Bounds without integrals for a quadratic-plus-sextic potential on the line

(a) A particle on the line has H = −d²/dx² + V with V = 9x⁶ − x²/4 (ħ²/2m = 1). E₀ is its lowest energy. Enclose E₀ between the extremes of local energies.
(b) As in (a), with V = 9x⁶ − 2x².
(c) As in (a), with V = 9x⁶ − 4x².

Bounds are rounded outwards (lower ones down, upper ones up). Gaps and percentages come from the rounded numbers as printed.

(a) The ground state has no node, so work among even states. By symmetry all formulas are written for x > 0.

The positive function φ = exp(−∫W dx) has the local energy U = Hφ/φ = V + W′ − W², and W(0) = 0 keeps it free of a kink. Barta's inequality gives E₀ ≥ inf U. If φ has finite energy, its energy is an average of U, so E₀ ≤ sup U too.

With W = bx³ + ax, U = (9 − b²)x⁶ − 2abx⁴ + (−a² + 3b − 1/4)x² + a, and inf U is largest near a = 1.82 and b = 1.76. For W = 9x³/5 + 9x/5,
  W′ = 27x²/5 + 9/5 and W² = 81x⁶/25 + 162x⁴/25 + 81x²/25
  U = 144x⁶/25 − 162x⁴/25 + 191x²/100 + 9/5
  U − 9/5 = 144x⁶/25 − 162x⁴/25 + 191x²/100 = (144/25)x²(x² − 9/16)² + 7x²/80 ≥ 0
so E₀ ≥ 9/5 = 1.8.

The same form can make sup U small instead. For W = 3x³ + 2x,
  W′ = 9x² + 2 and W² = 9x⁶ + 12x⁴ + 4x²
  U = −12x⁴ + 19x²/4 + 2
  5/2 − U = 12x⁴ − 19x²/4 + 1/2 = 12(x² − 19/96)² + 23/768 ≥ 0
so E₀ ≤ 5/2 = 2.5. Here φ = e^(−3x⁴/4 − x²) decays.

So 1.80 ≤ E₀ ≤ 2.50, a gap of 36% of the zero-point energy (1.95). Numerically (uncertified) E₀ ≈ 1.938. On the same scale the lower bound misses it by 7.1%, and the upper by 29%.

(b) With W = bx³ + ax, U = (9 − b²)x⁶ − 2abx⁴ + (−a² + 3b − 2)x² + a, and inf U is largest near a = 1.49 and b = 1.97. For W = 2x³ + 3x/2,
  W′ = 6x² + 3/2 and W² = 4x⁶ + 6x⁴ + 9x²/4
  U = 5x⁶ − 6x⁴ + 7x²/4 + 3/2
  U − 29/20 = 5x⁶ − 6x⁴ + 7x²/4 + 1/20 = 5x²(x² − 5/8)² + (1/4)(x² − 13/32)² + 179/20480 ≥ 0
so E₀ ≥ 29/20 = 1.45.

The same form can make sup U small instead. For W = 3x³ + 2x,
  W′ = 9x² + 2 and W² = 9x⁶ + 12x⁴ + 4x²
  U = −12x⁴ + 3x² + 2
  11/5 − U = 12x⁴ − 3x² + 1/5 = 12(x² − 1/8)² + 1/80 ≥ 0
so E₀ ≤ 11/5 = 2.2. Here φ = e^(−3x⁴/4 − x²) decays.

So 1.45 ≤ E₀ ≤ 2.20, a gap of 38% of the zero-point energy (1.97). Numerically (uncertified) E₀ ≈ 1.612. On the same scale the lower bound misses it by 8.2%, and the upper by 30%.

(c) With W = bx³ + ax, U = (9 − b²)x⁶ − 2abx⁴ + (−a² + 3b − 4)x² + a, and inf U is largest near a = 1.10 and b = 2.23. For W = 11x³/5 + 11x/10,
  W′ = 33x²/5 + 11/10 and W² = 121x⁶/25 + 121x⁴/25 + 121x²/100
  U = 104x⁶/25 − 121x⁴/25 + 139x²/100 + 11/10
  U − 27/25 = 104x⁶/25 − 121x⁴/25 + 139x²/100 + 1/50 = (104/25)x²(x² − 7/12)² + (1/75)(x² − 23/24)² + 67/8640 ≥ 0
so E₀ ≥ 27/25 = 1.08.

The same form can make sup U small instead. For W = 3x³ + x,
  W′ = 9x² + 1 and W² = 9x⁶ + 6x⁴ + x²
  U = −6x⁴ + 4x² + 1
  5/3 − U = 6x⁴ − 4x² + 2/3 = 6(x² − 1/3)² ≥ 0
so E₀ ≤ 5/3 < 1.67. Here φ = e^(−3x⁴/4 − x²/2) decays.

So 1.08 ≤ E₀ ≤ 1.67, a gap of 26% of the zero-point energy (2.23). Numerically (uncertified) E₀ ≈ 1.208. On the same scale the lower bound misses it by 5.7%, and the upper by 21%.